Ground-state energy of soft matter in 7 dimensions with the dome-shaped repulsion max(0, 1 − (r/2.3)²)³

Identical classical particles lie in 7 dimensions at mean density 1, with the pair energy v(r) = max(0, 1 − (r/2.3)²)³. They may coincide. Bound e₀, the infimum of the energy per particle e over all periodic configurations, with any cell and any number of particles in it.

Bounds are rounded outwards (lower ones down, upper ones up). Unless stated otherwise, gaps come from the printed bounds.

Poisson summation gives, for any smooth and rapidly falling radial h,
e = [ĥ(0) − h(0)]/2 + ½ Σ n (v − h)(r) + ½ Σ m ĥ(k),
where n is the mean number of partners at distance r, m ≥ 0 is the Bragg intensity at |k| > 0 (1 for each reciprocal vector of a lattice), and transforms use exp(−2πik·x). The first term is Cohn and Kumar's bound if h ≤ v and ĥ ≥ 0. Numerically v̂(0) = 60.00, and v̂ dips to −0.24 at k = 0.81, so h = v isn't allowed. The E₇* crystal has its first Bragg shell at 1.346, and putting that at the dip would take (1.346/0.81)⁷ = 35 particles per site.

The best trial crystal from a wider scan, and four of its rivals, with each pair on a site costing v(0) = 1. Both v and e use the unrounded r, and e covers all shells, with the tail bounded.
crystal | per site | first three r (n) on other sites | v(r) | e, at most
E₇ | 28 | 2.166 (3528), 3.064 (21168), 3.752 (58016) | 0.00143, 0, 0 | 16.03
D₇⁺ | 26 | 2.107 (1664), 2.252 (2184), 3.084 (11648) | 0.00416, 6.85×10⁻⁵, 0 | 16.04
E₇ | 29 | 2.177 (3654), 3.079 (21924), 3.771 (60088) | 0.00112, 0, 0 | 16.05
D₇⁺ | 27 | 2.118 (1728), 2.265 (2268), 3.101 (12096) | 0.00349, 2.85×10⁻⁵, 0 | 16.05
E₇ | 27 | 2.155 (3402), 3.048 (20412), 3.733 (55944) | 0.00181, 0, 0 | 16.09

A certificate of degree 3. With x = 0.4πr² and y = πk²/0.4, the transform takes x, x², x³ times e⁻ˣ to 3.5 − y, 15.75 − 9y + y², 86.625 − 74.25y + 16.5y² − y³ times 0.4^(−7/2) e⁻ʸ. So
h = (0.993 + 0.104x + 0.102x² − 0.0228x³) e⁻ˣ has
ĥ = 0.4^(−7/2) (0.98845 + 0.6709y − 0.2742y² + 0.0228y³) e⁻ʸ.
Interval arithmetic proves h ≤ v and ĥ ≥ 0. It's nearly tight at r = 0 (v = 1.000, h = 0.9930), r = 2.2 (v = 0.0006156, h = 0.0006141) and k = 0.91 (ĥ = 0.00095). With ĥ(0) = 24.420 it gives e₀ ≥ 11.7.

Higher degrees, verified in the same way, with the best of five widths. Gaps are relative to the correlation energy, 13.97, by which the upper bound undercuts the 30 of uncorrelated particles. The shells (uncertified) are the first with a weight over 0.001 in the relaxed optimum, the cheapest n, m ≥ 0 that obey Poisson's formula to that degree. No configuration need have them.
degree | x/πr² | r (n) | k (m) | lower bound | gap | seconds (for that width)
3 | 0.4 | 0 (20.8), 2.196 (4533) | 0.91 (208) | 11.88 | 30% | 0.03
7 | 0.4 | 0 (24.7), 2.186 (3961), 3.238 (4.05×10⁴) | 0.865 (154), 1.281 (1577) | 14.18 | 13% | 0.03
15 | 0.4 | 0 (25.3), 2.18 (3829), 3.151 (2.81×10⁴) | 0.856 (145), 1.238 (1066) | 14.65 | 9.9% | 0.05
27 | 0.6 | 0 (25.4), 2.18 (3824), 3.146 (2.73×10⁴) | 0.856 (145), 1.235 (1033) | 14.68 | 9.7% | 0.1
Degree 41 gave no better verified bound. So 14.68 ≤ e₀ ≤ 16.03.

The gap, from unrounded values, shell by shell in the best trial state:
shell | n or m | share of gap
r = 0 | 27 | 0.1%
r = 2.166 | 3528 | 2.8%
r = 3.064 | 21168 | 5.0%
k = 0.799 | 56 | 47.1%
k = 0.923 | 126 | 37.5%
k = 1.221 | 576 | 0.4%
Farther shells supply 7.1%.

The last h also proves e₀ ≥ 15.18ρ − 0.5 at every density ρ. If no two particles are closer than r₀, h ≤ v is only needed beyond it, and degree 41 gives e ≥ 14.93 for r₀ = 0.2, e ≥ 15.37 for r₀ = 0.3 and e ≥ 18.04 for r₀ = 0.5. So no configuration that keeps all particles 0.5 apart can reach e₀.